²⁸Si in the d5/2–s1/2 shell model with a Gaussian force

²⁸Si is modelled as six protons and six neutrons outside an inert ¹⁶O core, in the finite basis of the orbits 0d5/2 and 1s1/2 at ε = 0 and 0.9 MeV. They interact only through the force v exp(−r₁₂²/(0.6 b)²), for oscillator orbitals of length b, with v = −72, −48, −12 and 30 MeV in triplet-even, singlet-even, triplet-odd and singlet-odd states. Bound the ground-state energy E, the lowest of 110 levels.

Bounds are rounded outwards (lower ones down, upper ones up). Gaps come from the printed numbers.

Diagonal elements of the interaction V, in MeV:
d5/2–d5/2, J = 0…5: −1.70, −1.15, −0.51, −0.83, −0.26, −1.63
d5/2–s1/2, J = 2, 3: −0.44, −1.43 (T = 0) and −0.61, −0.09 (T = 1)
s1/2–s1/2, J = 0, 1: −1.35, −2.02
Between J = 0 pairs in d5/2, s1/2, V ≈ [−1.70, −0.53; −0.53, −1.35].

Average over all determinants of protons (d5/2)⁶, neutrons (d5/2)⁶. Pair counts times means of the unrounded V, isospin 0 then 1, are 21·(−1.2960) + 45·(−0.4404) for d5/2–d5/2. With Σε = 0, this centroid gives E ≤ −47.03.

H is the sum over 66 pairs of V + (ε₁ + ε₂)/11, whose lowest eigenvalues, with their (J, T), are at least −2.152 (1, 0), −2.034 (0, 1), −1.855 (3, 0), −1.635 (5, 0), −0.855 (1, 0) and −0.852 (0, 1). So E ≥ 66·(−2.152) ≥ −142.04. By Yang's bound one pair state holds at most 12·6/(2·16) = 9/4 pairs, so filling the multiplets gives E ≥ (27/4)·(−2.152) + (27/4)·(−2.034) + (63/4)·(−1.855) + (99/4)·(−1.635) + (27/4)·(−0.855) + (21/4)·(−0.852) ≥ −108.19.

Minimizing ⟨H⟩ over two-body density matrices that obey necessary conditions gives a lower bound. Coupled to good angular momentum, the matrix has 16 entries. D, Q and G require ⟨O†O⟩ ≥ 0 for O = aa, a†a† and a†a, and T1 and T2 require ⟨O†O + OO†⟩ ≥ 0 for a†a†a† and a†a†a, in blocks labelled by the rank and isospin of O. Where a row's optimum clearly violates a block not yet imposed, one is named.
conditions | blocks, largest size | E ≥ | gap | violated eigenvalue | time
D | 8, 2 | −142.02 | 11075% | G(0, 1): −23 | 8 ms
DQ | 16, 2 | −50.41 | 298% | G(0, 1): −0.73 | 10 ms
DG | 20, 3 | −50.91 | 356% | Q(3, 0): −0.26 | 20 ms
DQG | 28, 3 | −48.48 | 71% | T2(3/2, 1/2): −0.058 | 20 ms
+T1 | 40, 6 | −48.48 | 71% | T2(3/2, 1/2): −0.058 | 30 ms
+T2 | 55, 18 | −48.01 | 15% | – | 70 ms
From above, Hartree–Fock (50 ms) gives −47.03 and diagonalization (110 states, 20 ms) gives −47.88. So −48.01 ≤ E ≤ −47.88 MeV, with the lower bound from the +T2 row, whose own certificate isn't printed. Gaps to that upper bound are shares of 0.85 MeV, the trial state's gain below the centroid.

In the trial state, the DQG certificate's squares make up its gap of 0.60 MeV (G 71%, Q 29%). Of its 12 G blocks, these matter most. Listed, from unrounded values, are the lowest eigenvalue at the DQ optimum, the MeV lost if the block is dropped, its squares' value in the trial state, and the main transitions in its leading square.
block | eigenvalue | loss | value | transitions
(0, 1) | −0.73 | 1.3 | 0.002 | 79% d5/2→d5/2, 21% s1/2→s1/2
(2, 0) | −0.30 | 0.52 | 0.19 | 71% s1/2→d5/2, 29% d5/2→s1/2
(1, 0) | −0.27 | 0.31 | 0.05 | 88% d5/2→d5/2, 12% s1/2→s1/2
(5, 0) | 0.03 | 0.072 | 0.13 | 100% d5/2→d5/2
(3, 0) | −0.17 | 0.019 | 0.05 | 76% s1/2→d5/2, 22% d5/2→s1/2

The orbits' occupations (uncertified), and the number of pairs in the fullest J = 0 isotriplet, with I the total spin:
optimum | d5/2 | s1/2 | pairs | ⟨I²⟩
DQ | 10.22 | 1.78 | 3.90 | −26.7
DQG | 10.01 | 1.99 | 3.58 | 1.0
+T1 | 10.01 | 1.99 | 3.58 | 1.0
+T2 | 10.71 | 1.29 | 3.12 | 0.4
Hartree–Fock | 12.00 | 0 | 3.00 | 0
diagonalization | 10.89 | 1.11 | 3.08 | 0

With ⟨H⟩ ≤ −47.88 added, the last rung proves that the lowest state has, on average, 9.75 to 11.45 nucleons in d5/2 and 0.55 to 2.25 in s1/2. So d5/2 holds at least 0.55 fewer than the 12 of simple filling.